A wire network of five cells at flux 1/8 per square

· 1 1 · ·
· · 1 · ·
2 2 3 3 4
· · 5 · ·

Equal digits mark the unit squares of one cell, and thin wires follow the cells' outlines. With f = 1/8 flux quanta per square, bound the lowest eigenvalue λ of (−i d/ds − a)², where a is the vector potential along a wire and junctions are Kirchhoff. In a superconductor, λ sets the Little–Parks shift of Tc.

Bounds are rounded outwards (lower ones down, upper ones up). Percentages come from the printed bounds.

From the picture's lower left corner, the junctions are at A(2, 2), B(3, 2), C(4, 2), D(2, 1), E(3, 1), F(4, 1). A ring of length P whose flux is δ from an integer costs at least (2πδ/P)². Share out each wire's kinetic energy among rings:

cells enclosed | wires | P | flux | level | share | share×level ≥
1 | AB AB′ | 8 | 3/8 | 9π²/1024 | 1/2 | 0.0433
2 | AD AD′ | 6 | 1/4 | π²/144 | 1/2 | 0.0342
4 | CF CF′ | 4 | 1/8 | π²/256 | 2/3 | 0.0257
5 | DE DE′ | 4 | 1/8 | π²/256 | 2/3 | 0.0257
1, 3 | AB′ AD BC CF DE EF | 12 | 5/8 | π²/256 | 1/6 | 0.0064
2, 3 | AB AD′ BC CF DE EF | 10 | 1/2 | π²/100 | 1/6 | 0.0164
3, 4, 5 | AB AD BC CF′ DE′ EF | 10 | 1/2 | π²/100 | 1/3 | 0.0328

No wire's shares may exceed 1 in all, and each wire collects share×level from every ring through it. The phase θ is for later.

wire | cells beside it | ℓ | θ = 2πf∫x dy | share used | cost per probability
AB | 1, 3 | 1 | 0 | 1 | 0.0433 + 0.0164 + 0.0328 = 0.0925
AB′ | 1 | 7 | −3π/4 | 2/3 | 0.0433 + 0.0064 = 0.0497
AD | 2, 3 | 1 | −π/2 | 1 | 0.0342 + 0.0064 + 0.0328 = 0.0734
AD′ | 2 | 5 | 0 | 2/3 | 0.0342 + 0.0164 = 0.0506
BC | 3 | 1 | 0 | 2/3 | 0.0064 + 0.0164 + 0.0328 = 0.0556
CF | 3, 4 | 1 | −π | 1 | 0.0257 + 0.0064 + 0.0164 = 0.0485
CF′ | 4 | 3 | −5π/4 | 1 | 0.0257 + 0.0328 = 0.0585
DE | 3, 5 | 1 | 0 | 1 | 0.0257 + 0.0064 + 0.0164 = 0.0485
DE′ | 5 | 3 | π/4 | 1 | 0.0257 + 0.0328 = 0.0585
EF | 3 | 1 | 0 | 2/3 | 0.0064 + 0.0164 + 0.0328 = 0.0556

The cheapest wire bounds the whole, so λ ≥ 0.0485, set by CF and DE. From above, London's trial state has constant modulus. If its phase winds (0, 0, 0, 0, 0) times around the cells, its loop currents 2πj obey Kirchhoff's equations, with lengths as resistances and winding − flux as the source:

8j₁ − j₃ = −3/8
6j₂ − j₃ = −1/4
−j₁ − j₂ + 6j₃ − j₄ − j₅ = −1/4
−j₃ + 4j₄ = −1/8
−j₃ + 4j₅ = −1/8

Thus j ≈ (−0.0565, −0.0545, −0.0770, −0.0505, −0.0505), and Σj×(right side) ≈ 0.066688. Times 4π², over the total length 24, this gives λ ≤ 0.1097. The windings (1, 0, 0, 0, 0) give the next-lowest value, 0.1344.

Solving on each wire gives an exact count. The levels below k² number Σ⌊kℓ/π⌋ plus the negative pivots of the Hermitian matrix with diagonal Σ cot kℓ and off-diagonals −Σexp(iθ)/sin kℓ.

Here every kℓ is below π, so only the pivots count.

k | pivots, A to F | count
0.3265 | 4.98, 3.91, 4.09, 3.36, 1.67, 0.00015 | 0
0.3266 | 4.97, 3.90, 4.09, 3.35, 1.66, −0.0040 | 1

The count gives 0.106602 ≤ λ ≤ 0.106668. The rings reach 45% of that upper bound, and London's exceeds it by 2.8%.

The three methods at this and other fields:

flux f | rings' bound, best shares | λ | London's bound | windings
1/16 | 0.0189 | 0.0273 to 0.0274 | 0.0275 | (0, 0, 0, 0, 0)
1/8 | 0.0513 | 0.106602 to 0.106668 | 0.110 | (0, 0, 0, 0, 0)
3/16 | 0.0749 | 0.138 to 0.139 | 0.179 | (1, 0, 0, 0, 0)
1/4 | 0.0473 | 0.111 to 0.112 | 0.166 | (1, 0, 1, 0, 0)
3/8 | 0.0195 | 0.0786 to 0.0787 | 0.139 | (1, 1, 1, 0, 0)
1/2 | 0.0428 | 0.129 to 0.130 | 0.259 | (2, 1, 1, 0, 1)